Sharing the field among bonds: the XYZ model in a field on a graph of five sites and seven bonds

Each site has a spin ½ with Pauli matrices X, Y, Z, and a string is a product of these. Enclose the lowest eigenvalue E₀ of
  (a) H = −17X₁X₂ − Y₁Y₂ + Z₁Z₂ − 17X₁X₃ − Y₁Y₃ + Z₁Z₃ − 17X₂X₃ − Y₂Y₃ + Z₂Z₃ − 9X₂X₄ − Y₂Y₄ − 18X₂X₅ − 2Y₂Y₅ − 18X₃X₄ − 2Y₃Y₄ − 9X₃X₅ − Y₃Y₅ − 12Z₁ − 21Z₂ − 21Z₃ − 9Z₄ − 9Z₅
  (b) H = −5X₁X₂ − 2Y₁Y₂ − Z₁Z₂ − 5X₁X₃ − 2Y₁Y₃ − Z₁Z₃ − 3X₂X₃ + Z₂Z₃ − 5X₂X₄ − 2Y₂Y₄ − Z₂Z₄ − 5X₂X₅ − 2Y₂Y₅ − Z₂Z₅ − 5X₃X₄ − 2Y₃Y₄ − Z₃Z₄ − 5X₃X₅ − 2Y₃Y₅ − Z₃Z₅ − 4Z₁ − 8Z₂ − 8Z₃ − 4Z₄ − 4Z₅
  (c) H = −18X₁X₂ − 2Y₁Y₂ − 18X₁X₃ − 2Y₁Y₃ − 9X₂X₃ − Y₂Y₃ − 9X₂X₄ − Y₂Y₄ − 18X₂X₅ − 2Y₂Y₅ − 9X₃X₄ − Y₃Y₄ − 18X₃X₅ − 2Y₃Y₅ − 12Z₁ − 18Z₂ − 18Z₃ − 6Z₄ − 12Z₅
  (d) H = −4X₁X₂ − Y₁Y₂ − 4X₁X₃ − Y₁Y₃ − 6X₂X₃ + 2Z₂Z₃ − 4X₂X₄ − Y₂Y₄ − 4X₂X₅ − Y₂Y₅ − 4X₃X₄ − Y₃Y₄ − 4X₃X₅ − Y₃Y₅ − 4Z₁ − 10Z₂ − 10Z₃ − 4Z₄ − 4Z₅

(a) Giving each term its own lowest eigenvalue, E₀ ≥ −189. On one bond, ZZ = q = ±1 is conserved, so YY = −qXX and the second Z is q times the first. That leaves two anticommuting strings, so xXX + yYY + zZZ with fields −b and −b′ has the lowest level qz − √((x − qy)² + (b + qb′)²), listed below for q = 1 and then −1. Each site's field may be divided among its bonds so as to raise the total. Split H into the left sides of
  −17X₁X₂ − Y₁Y₂ + Z₁Z₂ − 6Z₁ − 6Z₂ ≥ min(1 − √(16² + 12²), −1 − √(18² + 0²)) = −19
  −17X₁X₃ − Y₁Y₃ + Z₁Z₃ − 6Z₁ − 6Z₃ ≥ −19
  −17X₂X₃ − Y₂Y₃ + Z₂Z₃ − 6Z₂ − 6Z₃ ≥ −19
  −9X₂X₄ − Y₂Y₄ − 3Z₂ − 3Z₄ ≥ min(−√(8² + 6²), −√(10² + 0²)) = −10
  −18X₂X₅ − 2Y₂Y₅ − 6Z₂ − 6Z₅ ≥ min(−√(16² + 12²), −√(20² + 0²)) = −20
  −18X₃X₄ − 2Y₃Y₄ − 6Z₃ − 6Z₄ ≥ −20
  −9X₃X₅ − Y₃Y₅ − 3Z₃ − 3Z₅ ≥ −10
So E₀ ≥ −117.

Both values of q tie on every bond, as these fields are tuned to make a product state exact. With ⟨Z⟩ = 1/3 and ⟨X⟩ = 2√2/3 on every site, ⟨H⟩ = −105·(8/9) + 3·(1/9) − 72·(1/3) = −117. The bounds meet, so E₀ = −117.

(b) Term by term, E₀ ≥ −80. Split H into the left sides of
  −5X₁X₂ − 2Y₁Y₂ − Z₁Z₂ − 2Z₁ − 2Z₂ ≥ min(−1 − √(3² + 4²), 1 − √(7² + 0²)) = −6
  −5X₁X₃ − 2Y₁Y₃ − Z₁Z₃ − 2Z₁ − 2Z₃ ≥ −6
  −3X₂X₃ + Z₂Z₃ − 2Z₂ − 2Z₃ ≥ min(1 − √(3² + 4²), −1 − √(3² + 0²)) = −4
  −5X₂X₄ − 2Y₂Y₄ − Z₂Z₄ − 2Z₂ − 2Z₄ ≥ −6
  −5X₂X₅ − 2Y₂Y₅ − Z₂Z₅ − 2Z₂ − 2Z₅ ≥ −6
  −5X₃X₄ − 2Y₃Y₄ − Z₃Z₄ − 2Z₃ − 2Z₄ ≥ −6
  −5X₃X₅ − 2Y₃Y₅ − Z₃Z₅ − 2Z₃ − 2Z₅ ≥ −6
So E₀ ≥ −40.

With ⟨Z⟩ = 1/2 and ⟨X⟩ = √3/2 on every site, ⟨H⟩ = −33·(3/4) − 5·(1/4) − 28·(1/2) = −40. The bounds meet, so E₀ = −40.

(c) Term by term, E₀ ≥ −176. Split H into the left sides of
  −18X₁X₂ − 2Y₁Y₂ − 6Z₁ − 6Z₂ ≥ min(−√(16² + 12²), −√(20² + 0²)) = −20
  −18X₁X₃ − 2Y₁Y₃ − 6Z₁ − 6Z₃ ≥ −20
  −9X₂X₃ − Y₂Y₃ − 3Z₂ − 3Z₃ ≥ min(−√(8² + 6²), −√(10² + 0²)) = −10
  −9X₂X₄ − Y₂Y₄ − 3Z₂ − 3Z₄ ≥ −10
  −18X₂X₅ − 2Y₂Y₅ − 6Z₂ − 6Z₅ ≥ −20
  −9X₃X₄ − Y₃Y₄ − 3Z₃ − 3Z₄ ≥ −10
  −18X₃X₅ − 2Y₃Y₅ − 6Z₃ − 6Z₅ ≥ −20
So E₀ ≥ −110.

With ⟨Z⟩ = 1/3 and ⟨X⟩ = 2√2/3 on every site, ⟨H⟩ = −99·(8/9) − 66·(1/3) = −110. The bounds meet, so E₀ = −110.

(d) Term by term, E₀ ≥ −70. Split H into the left sides of
  −4X₁X₂ − Y₁Y₂ − 2Z₁ − 2Z₂ ≥ min(−√(3² + 4²), −√(5² + 0²)) = −5
  −4X₁X₃ − Y₁Y₃ − 2Z₁ − 2Z₃ ≥ −5
  −6X₂X₃ + 2Z₂Z₃ − 4Z₂ − 4Z₃ ≥ min(2 − √(6² + 8²), −2 − √(6² + 0²)) = −8
  −4X₂X₄ − Y₂Y₄ − 2Z₂ − 2Z₄ ≥ −5
  −4X₂X₅ − Y₂Y₅ − 2Z₂ − 2Z₅ ≥ −5
  −4X₃X₄ − Y₃Y₄ − 2Z₃ − 2Z₄ ≥ −5
  −4X₃X₅ − Y₃Y₅ − 2Z₃ − 2Z₅ ≥ −5
So E₀ ≥ −38.

With ⟨Z⟩ = 1/2 and ⟨X⟩ = √3/2 on every site, ⟨H⟩ = −30·(3/4) + 2·(1/4) − 32·(1/2) = −38. The bounds meet, so E₀ = −38.